Band bottom of a face-centred cubic array of dots and antidots with space group F4̄3m

A particle in the infinite continuum has H = −∇²/(4π²) + V. The cell is spanned by perpendicular vectors of length 1, with extra translations (0, 1/2, 1/2), (1/2, 0, 1/2) and (1/2, 1/2, 0). With centres in fractional coordinates, V = −12 in a ball of radius 0.16 centred at (1/4, 1/4, 3/4); V = 12 in a ball of radius 0.12 centred at (0, 0, 0); and V = 0 elsewhere. Bound its least energy E₀.

Bounds are rounded outwards (lower ones down, upper ones up), and each term in a sum's upper bound is rounded up. Percentage widths come from the printed numbers.

The balls fill f = 4×(4π/3)×0.16³ ≈ 0.06863 and 4×(4π/3)×0.12³ ≈ 0.028953 of the cell. So ⟨V⟩ ≈ −0.4761, its variance is σ² ≈ 13.83, and −12 ≤ E₀ ≤ −0.47. Wave vectors are listed in the reciprocal basis, so exp(2πi G·r) is periodic for integers G = (h, j, l) that are all even or all odd, and |G|² = h² + j² + l². The ground state is periodic, and every wave but the constant has kinetic energy t = |G|² ≥ 3. Temple's bound fails, since 3 − 12 doesn't exceed ⟨V⟩. Capping all those t at 3 lowers H to 3 + V minus 3 times the projector on the constant. So E is a lower bound if 3 + V − E is positive, with harmonic mean at least 3. At E = −9.27 that mean is 1/(0.06863/0.27 + 0.028953/24.27 + 0.902417/12.27) ≈ 3.040.

The Fourier coefficients are V(G) = Σ V f F S, where F = 3(sin x − x cos x)/x³ at x = 2π|G| × radius, and S is the mean of exp(−2πi G·r) over the centres. Let w sum |V(G)|² over a set of equivalent G, so that by Parseval the w total σ². Off the constant, H ≥ t − 12, so by the Schur complement any E below −9 with Σ w/(t − 12 − E) ≤ ⟨V⟩ − E is a lower bound. Try E = −9.59, with F and w calculated from unrounded values:

G | count | t | x | F | S | w | w/(t − 2.41) ≤
(1, 1, 1) | 8 | 3 | 1.74, 1.31 | 0.728, 0.840 | −i, 1 | 3.555 | 6.026
(2, 0, 0) | 6 | 4 | 2.01, 1.51 | 0.650, 0.790 | −1, 1 | 3.935 | 2.475
(2, 2, 0) | 12 | 8 | 2.84, 2.13 | 0.393, 0.613 | 1, 1 | 0.147 | 0.027
(3, 1, 1) | 24 | 11 | 3.33, 2.50 | 0.249, 0.499 | i, 1 | 1.734 | 0.202
(2, 2, 2) | 8 | 12 | 3.48, 2.61 | 0.209, 0.465 | −1, 1 | 0.8916 | 0.093
(4, 0, 0) | 6 | 16 | 4.02, 3.02 | 0.083, 0.341 | 1, 1 | 0.0152 | 0.002
(3, 3, 1) | 24 | 19 | 4.38, 3.29 | 0.017, 0.263 | −i, 1 | 0.204 | 0.013
(4, 2, 0) | 24 | 20 | 4.50, 3.37 | −0.0004, 0.239 | −1, 1 | 0.164 | 0.010

The remaining 3.18, or 23% of σ², has t ≥ 24 and adds at most 0.148. The total, 8.996, is under ⟨V⟩ − E ≥ 9.113, so E₀ ≥ −9.59, which is worse than −9.27.

Now keep all waves below t = Λ, and write [g] for a function's matrix in them. Schur's bound subtracts ([V²] − [V]²)/(Λ − 12 − E) from [V]. Capping the kinetic energy at Λ replaces [V] by [1/(Λ + V − E)]⁻¹ − Λ + E, since a positive g is at least [1/g]⁻¹. Either way, E is a lower bound if t plus that matrix has no eigenvalue below E.

waves | Λ | Ritz (upper) | Schur | capped | width/(⟨V⟩ − E₀) | time
1 | 3 | −0.47 | −10.40 | −9.27 | 150% | 7 ms
15 | 8 | −3.87 | −10.09 | −7.37 | 60% | 9 ms
59 | 16 | −6.09 | −7.18 | −6.70 | 10% | 18 ms
169 | 32 | −6.29 | −6.54 | −6.49 | 3.4% | 0.1 s
411 | 56 | −6.344 | −6.428 | −6.418 | 1.3% | 1.1 s
965 | 99 | −6.356 | −6.392 | −6.389 | 0.56% | 13 s

So −6.389 ≤ E₀ ≤ −6.356. The table's percentages take ⟨V⟩ − E₀ as 5.8799. From 169 waves on, the width falls about as Λ^−1.6. The Ritz state has kinetic energy 4.0, and 86% and 0.0030% of its weight in the two sets of balls, which fill 6.9% and 2.9%.

Second-order perturbation theory has Σw/t ≈ 1.185 + 0.984 + 0.018 + 0.158 + 0.074 + 0.001 + 0.011 + 0.008, plus at most 0.133. Its energy, in [−3.05, −2.91], is provably too high.

At other strengths:

V scaled by | ⟨V⟩ | capped, one wave | E₀ from 411 waves
−1 | 0.48 | −9.12 | [−3.85, −3.70]
0.25 | −0.12 | −0.77 | [−0.357, −0.353]
1 | −0.48 | −9.27 | [−6.418, −6.344]
4 | −1.90 | −45.22 | [−40.83, −40.41]